A sum of squares for two coupled anharmonic coordinates

(a) A particle in two dimensions has H = −∇² + V with V = 9x⁴ + x³y/4 + 9y⁴ + 2x² − xy/2 (ħ²/2m = 1). E₀ is its lowest energy. Enclose E₀ between a sum of squares and a Gaussian.
(b) As in (a), with V = 9x⁴ + x³y/4 + 9y⁴ + 4x² − xy/2.
(c) As in (a), with V = 9x⁴ + x³y/4 + 9y⁴ + 9x² − xy/2.

Bounds are rounded outwards (lower ones down, upper ones up). Gaps and percentages come from the rounded numbers as printed.

(a) For any real vector field W, H = ΣAᵢ†Aᵢ + U with Aᵢ = ∂ᵢ + Wᵢ and U = V + div W − |W|². So E₀ ≥ min U.

W = (2x, 2y) has div W = 4 and |W|² = 4x² + 4y², so
  U = 9x⁴ + x³y/4 + 9y⁴ − 2x² − xy/2 − 4y² + 4
    = 9(x² + xy/72 − y²/18 − 1/9)² + (323/36)(xy/1292 + y² − 74/323)² + (5159/5168)(xy − 1212/5159)² + 17349/5159
and E₀ ≥ 17349/5159 > 3.36.

W = (7x/3, 2y) has div W = 13/3 and |W|² = 49x²/9 + 4y², so
  U = 9x⁴ + x³y/4 + 9y⁴ − 31x²/9 − xy/2 − 4y² + 13/3
    = 9(x² + xy/72 − y²/18 − 31/162)² + (323/36)(xy/1292 + y² − 679/2907)² + (5159/5168)(xy − 1160/5159)² + 160828/46431
and E₀ ≥ 160828/46431 > 3.46.

Upper bound. Let ψ² be Gaussian with covariance C = [[α, κ], [κ, β]] and mean 0, so that its kinetic energy is tr C⁻¹/4. Here ⟨V⟩ = 27α² + 3ακ/4 + 27β² + 2α − κ/2. With α = 1/6, β = 1/6 and κ = 0, E₀ ≤ (3/2 + 3/2) + (3/4 + 3/4 + 1/3) = 29/6 < 4.84.

So 3.46 ≤ E₀ ≤ 4.84, a gap of 29% of the zero-point energy (4.75). Numerically (uncertified) E₀ ≈ 4.745. On the same scale the lower bounds 3.36 and 3.46 miss it by 29% and 27%, and the upper by 2.0%.

(b) W = (5x/2, 5y/2) has div W = 5 and |W|² = 25x²/4 + 25y²/4, so
  U = 9x⁴ + x³y/4 + 9y⁴ − 9x²/4 − xy/2 − 25y²/4 + 5
    = 9(x² + xy/72 − y²/36 − 5/36)² + (1295/144)(xy/2590 + y² − 473/1295)² + (2581/5180)(xy − 19/89)² + (1/4)(x − y/2)² + 3y²/16 + 1283/356
and E₀ ≥ 1283/356 > 3.60.

W = (3x, 2y) has div W = 5 and |W|² = 9x² + 4y², so
  U = 9x⁴ + x³y/4 + 9y⁴ − 5x² − xy/2 − 4y² + 5
    = 9(x² + xy/72 − y²/36 − 7/24)² + (1295/144)(xy/2590 + y² − 597/2590)² + (2581/5180)(xy − 38/89)² + x²/4 + 1305/356
and E₀ ≥ 1305/356 > 3.66.

W = (11x/4, 2y) has div W = 19/4 and |W|² = 121x²/16 + 4y², so
  U = 9x⁴ + x³y/4 + 9y⁴ − 57x²/16 − xy/2 − 4y² + 19/4
    = 9(x² + xy/72 − y²/18 − 19/96)² + (323/36)(xy/1292 + y² − 1209/5168)² + (5159/5168)(xy − 69/308)² + 4751/1232
and E₀ ≥ 4751/1232 > 3.85.

Upper bound. Here ⟨V⟩ = 27α² + 3ακ/4 + 27β² + 4α − κ/2. With α = 1/6, β = 1/6 and κ = 0, E₀ ≤ (3/2 + 3/2) + (3/4 + 3/4 + 2/3) = 31/6 < 5.17.

So 3.85 ≤ E₀ ≤ 5.17, a gap of 26% of the zero-point energy. Numerically (uncertified) E₀ ≈ 5.053. On the same scale the lower bounds 3.60, 3.66 and 3.85 miss it by 29%, 28% and 24%, and the upper by 2.3%.

(c) W = (5x/2, 5y/2) has div W = 5 and |W|² = 25x²/4 + 25y²/4, so
  U = 9x⁴ + x³y/4 + 9y⁴ + 11x²/4 − xy/2 − 25y²/4 + 5
    = 9(x² + xy/72 − y²/18 + 1/24)² + (323/36)(xy/1292 + y² − 447/1292)² + (5159/5168)(xy − 39/154)² + 2x² + 18955/4928
and E₀ ≥ 18955/4928 > 3.84.

W = (10x/3, 2y) has div W = 16/3 and |W|² = 100x²/9 + 4y², so
  U = 9x⁴ + x³y/4 + 9y⁴ − 19x²/9 − xy/2 − 4y² + 16/3
    = 9(x² + xy/72 − y²/18 − 47/324)² + (323/36)(xy/1292 + y² − 79/342)² + (5159/5168)(xy − 170/737)² + x²/2 + 30592/6633
and E₀ ≥ 30592/6633 > 4.61.

Upper bound. Here ⟨V⟩ = 27α² + 3ακ/4 + 27β² + 9α − κ/2. With α = 1/8, β = 1/6 and κ = 0, E₀ ≤ (2 + 3/2) + (27/64 + 3/4 + 9/8) = 371/64 < 5.80.

So 4.61 ≤ E₀ ≤ 5.80, a gap of 21% of the zero-point energy. Numerically (uncertified) E₀ ≈ 5.740. On the same scale the lower bounds 3.84 and 4.61 miss it by 33% and 20%, and the upper by 1.0%.